An atom without the Pauli principle: 34 bosons around a charge 34

In atomic units and in the continuum, 34 bosons of unit mass around a fixed charge 34 have H = Σ (pᵢ²/2 − 34/rᵢ) + Σ 1/rᵢⱼ, with 561 pairs. Bound the lowest energy E.

Final and intermediate bounds are rounded outwards (lower ones down, upper ones up). Gaps and percentages come from the printed numbers.

1. No repulsion. All 34 can be in 1s, so E ≥ −34·34²/2 ≥ −19660.

2. Pair projections. Let Pᵢ project particle i on e^(−34r), outside which its energy is at least −289/2. Two particles in e^(−34r) have ⟨r₁₂⟩ = 35/544, so by Cauchy–Schwarz 1/rᵢⱼ ≥ (544/35)PᵢPⱼ. With n = Σ Pᵢ,
H ≥ −4913 − 867n/2 + (272/35)n(n − 1).
Raising n lowers this while n < 1785/64, so the worst n is 28: E ≥ −4913 − 12138 + 5875.2 ≥ −11180.

3. Onsager's inequality with a fitted potential. The kernel (1 − e^(−μr))/r < 1/r is positive definite, and completing its square about a potential u(r)/r with u(0) = 0 gives Σ 1/rᵢⱼ ≥ Σ u(rᵢ)/rᵢ − ½∫(u′² + u″²/μ²)dr − 17μ. Choose a positive orbital φ with the cusp 34, and read off the Φ = u/r that makes it the ground state of p²/2 − 34/r + Φ. The rows are at and near φ's optimized power.
For φ = y·e^(−18r) with y = 1/(1 + 16r), the level is −162 and Φ = 544y + 256y². Then u′ = 288y² + 512y³, u″ = −16(576y³ + 1536y⁴) and dr = −dy/(16y²), so
∫u′² = (288²/3 + 288·256 + 0.8·256²)/16 ≤ 9613, ∫u″² = 16·(0.8·288² + 4·288·256 + 36·256²/7) ≤ 11180000,
and μ = 90 gives E ≥ −34·162 − 9613/2 − 11180000/(2·90²) − 1530 ≥ −12540.
For φ = y²·e^(−12r) with y = 1/(1 + 11r), the level is −72 and Φ = 506y + 363y². Then u′ = 143y² + 726y³, u″ = −11(286y³ + 2178y⁴) and dr = −dy/(11y²), so
∫u′² = (143²/3 + 143·363 + 0.8·363²)/11 ≤ 14930, ∫u″² = 11·(0.8·143² + 4·143·363 + 36·363²/7) ≤ 9919000,
and μ = 80 gives E ≥ −34·72 − 14930/2 − 9919000/(2·80²) − 1360 ≥ −12050.

4. A trial state. All 34 in e^(−ζr), where ⟨1/r₁₂⟩ = 5ζ/8, have ⟨H⟩ = 17ζ² − 1156ζ + 2805ζ/8. At ζ = 379/16, E ≤ −34·(379/16)²/2 ≤ −9530.

Result: −11180 ≤ E ≤ −9530. Relative to the trial energy's rise above step 1, 10130, the gaps are 16.3% (pair projections) and 24.9% (Onsager, fitted orbital). The best product state has −9820 (uncertified), 1360 above the lower bound and 290 below the upper. For the power 2, the terms in μ come to about 2130, or 84.5% of that bound's gap of 2520.

Second case. 34 bosons of unit mass around a fixed charge 42 have H = Σ (pᵢ²/2 − 42/rᵢ) + Σ 1/rᵢⱼ, with 561 pairs.

1. No repulsion. All 34 can be in 1s, so E ≥ −34·42²/2 ≥ −29990.

2. Pair projections. Let Pᵢ project particle i on e^(−42r), outside which its energy is at least −441/2. Two particles in e^(−42r) have ⟨r₁₂⟩ = 5/96, so by Cauchy–Schwarz 1/rᵢⱼ ≥ 19.2PᵢPⱼ. With n = Σ Pᵢ,
H ≥ −7497 − 1323n/2 + 9.6n(n − 1).
Raising n lowers this while n < 2205/64, so the worst n is 34: E ≥ −7497 − 22491 + 10771.2 ≥ −19220.

3. Onsager's inequality with a fitted potential. The kernel (1 − e^(−μr))/r < 1/r is positive definite, and completing its square about a potential u(r)/r with u(0) = 0 gives Σ 1/rᵢⱼ ≥ Σ u(rᵢ)/rᵢ − ½∫(u′² + u″²/μ²)dr − 17μ.
For φ = y^0.7·e^(−25.9r) with y = 1/(1 + 23r), the level is −335.405 and Φ = 787.29y + 314.755y². Then u′ = 472.535y² + 629.51y³, u″ = −23(945.07y³ + 1888.53y⁴) and dr = −dy/(23y²), so
∫u′² = (472.535²/3 + 472.535·314.755 + 0.8·314.755²)/23 ≤ 13150, ∫u″² = 23·(0.8·472.535² + 4·472.535·314.755 + 36·314.755²/7) ≤ 29520000,
and μ = 120 gives E ≥ −34·335.405 − 13150/2 − 29520000/(2·120²) − 2040 ≥ −21050.
For φ = y^1.3·e^(−22.5r) with y = 1/(1 + 15r), the level is −253.125 and Φ = 731.25y + 336.375y². Then u′ = 394.875y² + 672.75y³, u″ = −15(789.75y³ + 2018.25y⁴) and dr = −dy/(15y²), so
∫u′² = (394.875²/3 + 394.875·336.375 + 0.8·336.375²)/15 ≤ 18360, ∫u″² = 15·(0.8·394.875² + 4·394.875·336.375 + 36·336.375²/7) ≤ 18570000,
and μ = 100 gives E ≥ −34·253.125 − 18360/2 − 18570000/(2·100²) − 1700 ≥ −20420.
For φ = y³·e^(−12r) with y = 1/(1 + 10r), the level is −72 and Φ = 660y + 600y². Then u′ = 60y² + 1200y³, u″ = −10(120y³ + 3600y⁴) and dr = −dy/(10y²), so
∫u′² = (60²/3 + 60·600 + 0.8·600²)/10 = 32520, ∫u″² = 10·(0.8·60² + 4·60·600 + 36·600²/7) ≤ 19990000,
and μ = 100 gives E ≥ −34·72 − 32520/2 − 19990000/(2·100²) − 1700 ≥ −21410.

4. A trial state. All 34 in e^(−ζr), where ⟨1/r₁₂⟩ = 5ζ/8, have ⟨H⟩ = 17ζ² − 1428ζ + 2805ζ/8. At ζ = 507/16, E ≤ −34·(507/16)²/2 ≤ −17060.

Result: −19220 ≤ E ≤ −17060. Relative to the trial energy's rise above step 1, 12930, the gaps are 16.7% (pair projections) and 26.0% (Onsager, fitted orbital). The best product state has −17340 (uncertified). For the power 1.3, the terms in μ come to about 2630, or 78.3% of that bound's gap of 3360.